Bounds from closed walks for the mass-imbalanced Hubbard model on a chain with four-rings and five sites per cell at n = 1

Spin-½ electrons move on an infinite one-dimensional lattice with sites A, B, C, D and E in each cell. Each cell's bonds, with the far end's cell offset in brackets, are of four types:
  α: A–B, A–C(1)
  β: B–D, C–D
  γ: B–E, C–E
  δ: B–E(1), E–C(1)
Coordination numbers are 2 for A and D, and 4 for B, C and E.

  H = Σ_bonds [−t↑ T↑_ij − t↓ T↓_ij] + Σ_sites U d_i,

with T↑_ij = c†_i↑ c_j↑ + h.c., T↓_ij = c†_i↓ c_j↓ + h.c., n_i = n_i↑ + n_i↓ and d_i = n_i↑ n_i↓. Here t↑ = 1, t↓ = 0.6 and U = 3. There is n = 1 electron per site, with any magnetization, and e is the ground-state energy per site. What do closed walks prove about e and ⟨d⟩?

Bounds are rounded outwards (lower ones down, upper ones up). Gaps come from the printed bounds, as does the percentage after “at least”, which is rounded down.

The Langer–Mattis bound. The lattice is bipartite, with A, D and E on one side and B and C on the other, so averaging over particle–hole conjugation makes every ⟨n_iσ⟩ = ½. Then b_iσ = (2n_i,−σ − 1)c_iσ has {b, b†} = 1 and ⟨{c, b†}⟩ = 0, so c and b obey Pauli's principle as two orbitals would. Since d = (c†b + b†c)/4 + n_σ/2, H is quadratic in them apart from U/4 per site, and a level ε of the spin-up hopping matrix gives the block [[ε, 15/32], [15/32, 0]] for spin up and 0.6 times that for spin down, with U shared in the ratio of the hoppings. Filling the negative levels gives
  e ≥ 0.75 − avg √(0.64ε² + 0.5625),
where avg is the mean over that matrix's spectrum. The Fermi sea of the mean hopping in a staggered magnetic field ±Δ has ⟨d_i⟩ = ¼ − m_i², m_i being its staggered shift of ⟨n_i↑⟩. With |U|m² ≥ 2Δm − Δ²/|U|,
  e ≤ 0.75 + Δ²/3 − avg √(0.64ε² + Δ²).

At wave number k the levels solve ε⁵ − (8 + 4 cos k)ε³ + (4 − 2 cos k − 2 cos 2k)ε = 0. Let w count the walks of j steps to each site. Then Σw², averaged over the start, is M_2j = avg ε^2j.
  From A, by j:
    1: 1 on B, C(1). Σw² = 2.
    2: 2 on A, E, E(1); 1 on D, D(1). Σw² = 14.
    3: 7 on B, C(1); 3 on C, B(1); 2 on B(−1), C(2). Σw² = 124.
    4: 19 on E, E(1); 14 on A; 10 on D, D(1); 5 on A(−1), E(−1), A(1), E(2); 2 on D(−1), D(2). Σw² = 1226.
    5: 62 on B, C(1); 39 on C, B(1); 31 on B(−1), C(2); 7 on C(−1), B(2); 5 on B(−2), C(3). Σw² = 12800.
  From B (and likewise C), by j:
    1: 1 on A, D, E, E(1). Σw² = 4.
    2: 4 on B; 3 on C(1); 2 on C; 1 on B(−1), B(1), C(2). Σw² = 32.
    3: 10 on E; 9 on E(1); 7 on A; 6 on D; 4 on D(1); 3 on A(−1), E(−1); 2 on A(1), E(2); 1 on D(−1), D(2). Σw² = 310.
    4: 32 on B; 30 on C(1); 22 on C; 17 on B(−1), B(1); 14 on C(2); 4 on C(−1); 3 on B(−2), B(2); 2 on C(3). Σw² = 3220.
  From D, by j:
    1: 1 on B, C. Σw² = 2.
    2: 2 on D, E; 1 on A(−1), E(−1), A, E(1). Σw² = 12.
    3: 6 on B, C; 4 on B(−1), C(1); 1 on B(−2), C(−1), B(1), C(2). Σw² = 108.
    4: 20 on E; 12 on E(−1), D, E(1); 10 on A(−1), A; 5 on D(−1), D(1); 2 on A(−2), E(−2), A(1), E(2); 1 on D(−2), D(2). Σw² = 1100.
    5: 54 on B, C; 47 on B(−1), C(1); 21 on C(−1), B(1); 17 on B(−2), C(2); 3 on C(−2), B(2); 2 on B(−3), C(3). Σw² = 11736.
  From E, by j:
    1: 1 on B(−1), B, C, C(1). Σw² = 4.
    2: 4 on E; 2 on A(−1), E(−1), A, D, E(1); 1 on D(−1), D(1). Σw² = 38.
    3: 10 on B, C; 9 on B(−1), C(1); 3 on C(−1), B(1); 2 on B(−2), C(2). Σw² = 388.
    4: 38 on E; 24 on E(−1), E(1); 20 on D; 19 on A(−1), A; 12 on D(−1), D(1); 5 on A(−2), E(−2), A(1), E(2); 2 on D(−2), D(2). Σw² = 4114.
    5: 101 on B, C; 93 on B(−1), C(1); 46 on C(−1), B(1); 36 on B(−2), C(2); 7 on C(−2), B(2); 5 on B(−3), C(3). Σw² = 44672.
Carried on to j = 6, this gives M_2 = (2 + 2 × 4 + 2 + 4)/5 = 3.2, M_4 = (14 + 2 × 32 + 12 + 38)/5 = 25.6, M_6 = (124 + 2 × 310 + 108 + 388)/5 = 248, M_8 = (1226 + 2 × 3220 + 1100 + 4114)/5 = 2576, M_10 = 27683.2 and M_12 = 303649.6.

In x = ε², the square root has negative even derivatives and positive odd ones. So Gauss's quadrature overestimates its mean, and Radau's, with an extra node at x = 0, underestimates it.
  One Gauss node, at M_2: e ≥ 0.75 − √(0.64 × 3.2 + 0.5625) ≥ −0.8658.
  One Radau node, at M_4/M_2 = 8 with weight M_2²/M_4 = 0.4, and Δ = 1.2: 0.75 + 0.48 − (0.6) × 1.2 − (0.4)√(0.64 × 8 + 1.44) gives e ≤ −0.5144.
More nodes are zeros of the orthogonal polynomials P_(j+1) = εP_j − a_j P_(j−1), with a_j = 3.2, 4.8, 2.8125, 1249/432, 94664/33723, ≈3.6062. Numbers marked ≈ are rounded from exact fractions, which the later steps use. An equation with ≈ has rounded coefficients, and the nodes solve the exact one. Each sum is of weight × square root, and its bound is certified from unrounded values.
  Gauss, to M_6: 16x² − 173x + 144 = 0 at 0.90875 and 9.90375; 0.74527 × 1.06963 + 0.25473 × 2.62696 ≈ 1.46633, so e ≥ −0.7164.
  Radau, to M_8, Δ = 1.11: 54x² − 740x + 1735 = 0 at 3.00240 and 10.70130; 0.43193 × 1.11000 + 0.37396 × 1.77585 + 0.19411 × 2.84270 ≈ 1.69534, so e ≤ −0.5346.
  Gauss, to M_10: 3747x³ − 61866x² + 234118x − 94664 = 0 at 0.45831, 4.97728 and 11.07522; 0.61188 × 0.92510 + 0.22613 × 1.93596 + 0.16199 × 2.76598 ≈ 1.45189, so e ≥ −0.7019.
  Radau, to M_12, Δ = 1.1: x³ − 20.117x² + 111.9x − 141.13 ≈ 0 at 1.78094, 6.97514 and 11.36088; 0.35461 × 1.10000 + 0.36310 × 1.53291 + 0.14906 × 2.38203 + 0.13323 × 2.91221 ≈ 1.68973, so e ≤ −0.5363.
Walks of 16 steps give −0.6988 ≤ e ≤ −0.5365, and of 24 or 32 steps give −0.6979 ≤ e ≤ −0.5366, in <0.1 s. By Radau's rule the lower formula is at most −0.6978.

Anderson's bound instead spreads one cell of H − μN over equivalent terms of an operator h on the sites A0 B0 D0 E0 C1 E1, numbered from 1, and takes its lowest level over all particle numbers. Sites are named by position, so B1 is site B of cell 1. The best weights, at μ = 1.5, round to
  h = −0.92 T↓_12 − 0.28 T↓_15 − 1.2 T↓_23 − 0.97 T↓_24 − 0.23 T↓_56 − 0.97 T↓_26 − 0.23 T↓_45 − 1.53 T↑_12 − 0.47 T↑_15 − 2 T↑_23 − 1.61 T↑_24 − 0.39 T↑_56 − 1.61 T↑_26 − 0.39 T↑_45 + 3 d_1 + 6.49 d_2 − 0.49 d_5 + 3 d_3 + 1.5 d_4 + 1.5 d_6 − 1.5 n_1 − 3.24 n_2 + 0.24 n_5 − 1.5 n_3 − 0.75 n_4 − 0.75 n_6.
With 0, 1, 2, … electrons the lowest levels are about 0.00, −5.78, −8.51, −9.82, −10.68, −11.240, −11.247, −11.249, −10.69, −9.83, −8.52, −5.79, 0.00. The proved minimum gives e ≥ [−11.2487 + 1.5 × 5]/5 ≥ −0.7498. A separate certificate, not shown, has less rounded coefficients, and its own minimum over all particle numbers gives −0.7494.
Below, U varies, and the best bounds' gap is relative to |upper bound|.
U | Langer–Mattis | cluster | upper bound | gap
0.75 | −0.9644 | −1.0907 | −0.9175 | 5.1%
1.5 | −0.8574 | −0.9614 | −0.7633 | 12%
3 | −0.6979 | −0.7494 | −0.5366 | 30%
6 | −0.4979 | −0.4839 | −0.3161 | 53%
12 | −0.3045 | −0.2658 | −0.1670 | 59%
The cluster is better at U = 6 and 12. At large U the two formulas tend to −4.096/|U| and −2.048/|U|.

At U = 3, a matrix-product state of bond dimension 100 improves the upper bound to −0.5899, so at least 33% of the gap between the two 32-step bounds lies on the upper side. Thus −0.6979 ≤ e ≤ −0.5899. The lower bound comes from walks of 32 steps, by a separate certificate that is not shown. Since e is concave in U with slope ⟨d⟩, the chord to U = 12 gives ⟨d⟩ ≥ (−0.2658 + 0.5899)/9 ≥ 0.036, and that to U = 0.75 gives ⟨d⟩ ≤ (−0.5899 + 0.9644)/2.25 ≤ 0.167. Uncertified, the lower formula's slope is 0.089, and the best trial state has 0.110.